Choosing moments to bound the energy of a 12-site piece of the triangular lattice in the extended Hubbard model

The sites, with one orbital each, lie on a triangular grid:

   1
 2   3   4   5   6
       7   8       9
        10  11  12

The 18 nearest-neighbour bonds are 1–2–3–4–5–6, 7–8, 10–11–12, 1–3, 3–7, 4–7, 4–8, 5–8, 6–9, 7–10, 8–10, 8–11 and 9–12. The Hamiltonian is H = −t Σ hᵢⱼ + U Σ nᵢ↑nᵢ↓ + V Σ (nᵢ − 1)(nⱼ − 1), where hᵢⱼ = Σσ (c†ᵢσ cⱼσ + h.c.) hops along a bond. Here t = −1, U = 4 and V = 1.5 on the bonds, so energies are in units of |t|.

E₀ is the lowest energy of this finite lattice model with 10 electrons. Which of 10 families of constraints raise a lower bound on it most cheaply?

Bounds are rounded outwards (lower ones down, upper ones up). Unless stated otherwise, gaps and percentages come from the printed numbers.

The one-electron levels are −2.194, −1.853, −1.539, −1.349, −1 (twice), 0.024, 0.301, 1.380, 1.541, 2.130 and 3.558, so 10 free electrons leave an open shell, with two in the two orbitals at −1, at a total of −15.87. With the interaction, the best determinant found, with Sᶻ = 1, gives E₀ ≤ −10.8930, and a Lanczos vector of spin 1 over 627,264 determinants gives E₀ ≤ −12.0286. Their difference, 1.1356, serves as the correlation energy.

A ground state makes the matrix ⟨A†B⟩ positive semidefinite for A, B in any list of operators, and has ⟨A†(Σnᵢ − 10)⟩ = 0, so the least ⟨H⟩ under these conditions is a lower bound. The first list has 1, cᵢσ, nᵢ, nᵢ↑nᵢ↓, cᵢ↑cᵢ↓, the spins Sᵢ and their adjoints. Averaging over spin rotations and the symmetry (1↔2) leaves 413 unknown moments, and the bound is −17.5074. No state has the optimal moments found. They make site 4 empty, single and double with probabilities p₀ = 0.020, p₁ = 0.980 and p₂ = 0.000, for which Cauchy–Schwarz limits √(⟨h₃₄⟩² + ⟨h₄₅⟩² + ⟨h₄₇⟩² + ⟨h₄₈⟩²) to √(8p₁)(√p₀ + √p₂) = 0.40, yet they have √(0.917² + 0.944² + 0.750² + 0.661²) = 1.65.

At site 5 the equations of motion are
  [c₅↑, H] = c₄↑ + c₆↑ + c₈↑ + 4n₅↓c₅↑ + φc₅↑,
  [n₅↓c₅↑, H] = 4n₅↓c₅↑ + φn₅↓c₅↑ + (n₅↓c₄↑ − S⁻₅c₄↓ + c†₄↓c₅↑c₅↓) + (n₅↓c₆↑ − S⁻₅c₆↓ + c†₆↓c₅↑c₅↓) + (n₅↓c₈↑ − S⁻₅c₈↓ + c†₈↓c₅↑c₅↓),
where φ = 1.5(n₄ − 1) + 1.5(n₆ − 1) + 1.5(n₈ − 1) is the potential of the other sites.
They suggest some of these 10 candidates, each taken together with adjoints, spin-rotated images and i ↔ j:
- Hubbard operators: nᵢ↓cᵢ↑ on the 12 sites
- bond hops: c†ᵢσ cⱼσ′ on the 18 bonds
- spin-dressed electrons: Sᶻᵢcⱼ↑ + S⁻ᵢcⱼ↓ on the 18 bonds
- charge-dressed electrons: nᵢcⱼ↑ on the 18 bonds
- assisted hops: Σσ (nᵢ,−σ − ½)c†ᵢσ cⱼσ on the 18 bonds
- spin-dressed Hubbard operators: Sᶻᵢ(nⱼ↓ − ½)cⱼ↑ + S⁻ᵢ(nⱼ↑ − ½)cⱼ↓ on the 18 bonds
- distant pair dressings: c†ₖ↓cᵢ↑cᵢ↓ on the 20 pairs i, k two bonds apart
- distant pairs: cᵢσ cₖσ′ on the 20 pairs i, k two bonds apart
- two-site density matrices: ρ ⪰ 0 on the 18 bonds
- three-site density matrices: ρ ⪰ 0 on the 30 connected triples

Each round tries every candidate left. The table gives the share of the remaining gap that it closes, and in brackets the moments that it adds. Of those that close at least 2% and a third of the round's largest share, the best per added moment is kept. A row ends when its family is kept, and too large means over 3500 moments. Nothing tried in round 5 reaches 2%, so we stop there. Figures for sets whose bounds aren't printed use unrounded values.

candidate | round 1 | round 2 | round 3 | round 4 | round 5
Hubbard operators | 22% (167) | 20% (117)
bond hops | 68% (935) | 59% (902) | 50% (902)
spin-dressed electrons | 0% (829) | 7% (779) | 6% (1046) | 15% (946) | too large
charge-dressed electrons | 27% (810) | 16% (760) | 53% (1027) | 21% (927)
assisted hops | 16% (1746) | 10% (1696) | 8% (1678) | too large | too large
spin-dressed Hubbard operators | 0% (917) | 3% (867) | 1% (1046) | 0.3% (1046) | too large
distant pair dressings | 7% (896) | 2% (896) | 3% (1188) | 0.2% (1158) | too large
distant pairs | 1% (512) | 0.3% (512) | 0% (476) | 0.3% (358) | 0.1% (358)
two-site density matrices | 25% (50)
three-site density matrices | 52% (1982) | 36% (1932) | 30% (1878) | 17% (1612) | too large

round | added | moments | largest block | seconds for the kept set | E₀ ≥ | gap/correlation energy
1 | two-site density matrices | 463 | 22 | 0.3 | −16.1388 | 362%
2 | Hubbard operators | 580 | 22 | 0.3 | −15.3037 | 288%
3 | bond hops | 1482 | 55 | 2.3 | −13.6560 | 143%
4 | charge-dressed electrons | 2409 | 55 | 6.4 | −13.3223 | 114%

The charge-dressed electrons work together with the Hubbard operators: they raise the bound by 0.643 in round 2, but by 1.752 in round 3. Once the bond hops are in, the gain from charge-dressed electrons falls from 1.752 to 0.3337. Leaving one family out of the final set multiplies its gap by 1.06 (two-site density matrices), 1.26 (Hubbard operators), 1.18 (bond hops) and 1.26 (charge-dressed electrons).

Here are some uncertified moments of the optima found, beside the symmetry-averaged trial state's.

moment | round 1 | round 2 | round 4 | trial state
⟨n₁⟩ | 0.727 | 0.707 | 0.734 | 0.694
⟨n₃⟩ | 0.997 | 0.980 | 1.027 | 1.059
⟨n₄⟩ | 0.863 | 0.833 | 0.837 | 0.838
⟨n₅⟩ | 0.835 | 0.833 | 0.815 | 0.881
⟨n₆⟩ | 0.720 | 0.789 | 0.778 | 0.730
⟨n₁↑n₁↓⟩ | 0.003 | 0.013 | 0.013 | 0.016
⟨n₃↑n₃↓⟩ | 0.096 | 0.195 | 0.207 | 0.242
⟨n₄↑n₄↓⟩ | 0.007 | 0.092 | 0.076 | 0.116
⟨n₅↑n₅↓⟩ | 0.046 | 0.130 | 0.088 | 0.139
⟨n₆↑n₆↓⟩ | 0.015 | 0.088 | 0.065 | 0.069
⟨h₁₂⟩ | −0.765 | −0.682 | −0.644 | −0.612
⟨h₁₃⟩ | −0.821 | −0.817 | −0.851 | −0.846
⟨h₃₄⟩ | −0.882 | −0.853 | −0.814 | −0.848
⟨h₃₇⟩ | −0.852 | −0.883 | −0.805 | −0.857
⟨h₄₅⟩ | −0.899 | −0.818 | −0.744 | −0.809

The mean occupations per one-electron orbital, each rounded on its own, are:

level | round 1 | round 2 | round 4 | trial state
−2.194 | 1.998 | 1.990 | 1.937 | 1.898
−1.853 | 1.984 | 1.949 | 1.859 | 1.892
−1.539 | 1.967 | 1.808 | 1.739 | 1.867
−1.349 | 1.991 | 1.834 | 1.621 | 1.854
−1.000 | 1.014 | 1.172 | 1.190 | 1.020
0.024 | 0.012 | 0.052 | 0.200 | 0.171
0.301 | 0.016 | 0.005 | 0.152 | 0.120
1.380 | 0.002 | 0.003 | 0.044 | 0.057
1.541 | 0.001 | 0.009 | 0.031 | 0.048
2.130 | 0.0005 | 0.005 | 0.022 | 0.032
3.558 | 0.001 | 0.001 | 0.015 | 0.021

With the multipliers checked in interval arithmetic, the families kept give −13.3223 ≤ E₀ ≤ −12.0286. For other values of V, here is the bracket with the first list and Hubbard operators, and the share of it that one more family closes. Families that would need 1800 moments or more in the original model are left out.

V | 0 | 0.5 | 1 | 2 | 4
E₀ ≤ | −10.320 | −10.748 | −11.305 | −13.022 | −24.680
E₀ ≥ | −12.221 | −13.328 | −14.653 | −18.489 | −33.082
bond hops | 18% | 39% | 51% | 66% | 50%
spin-dressed electrons | 63% | 37% | 21% | 4% | 4%
charge-dressed electrons | 22% | 45% | 56% | 63% | 68%
spin-dressed Hubbard operators | 15% | 8% | 5% | 2% | 2%
distant pair dressings | 2% | 7% | 5% | 5% | 7%
distant pairs | 0% | 0% | 0% | 0% | 0.4%
two-site density matrices | 18% | 27% | 25% | 21% | 21%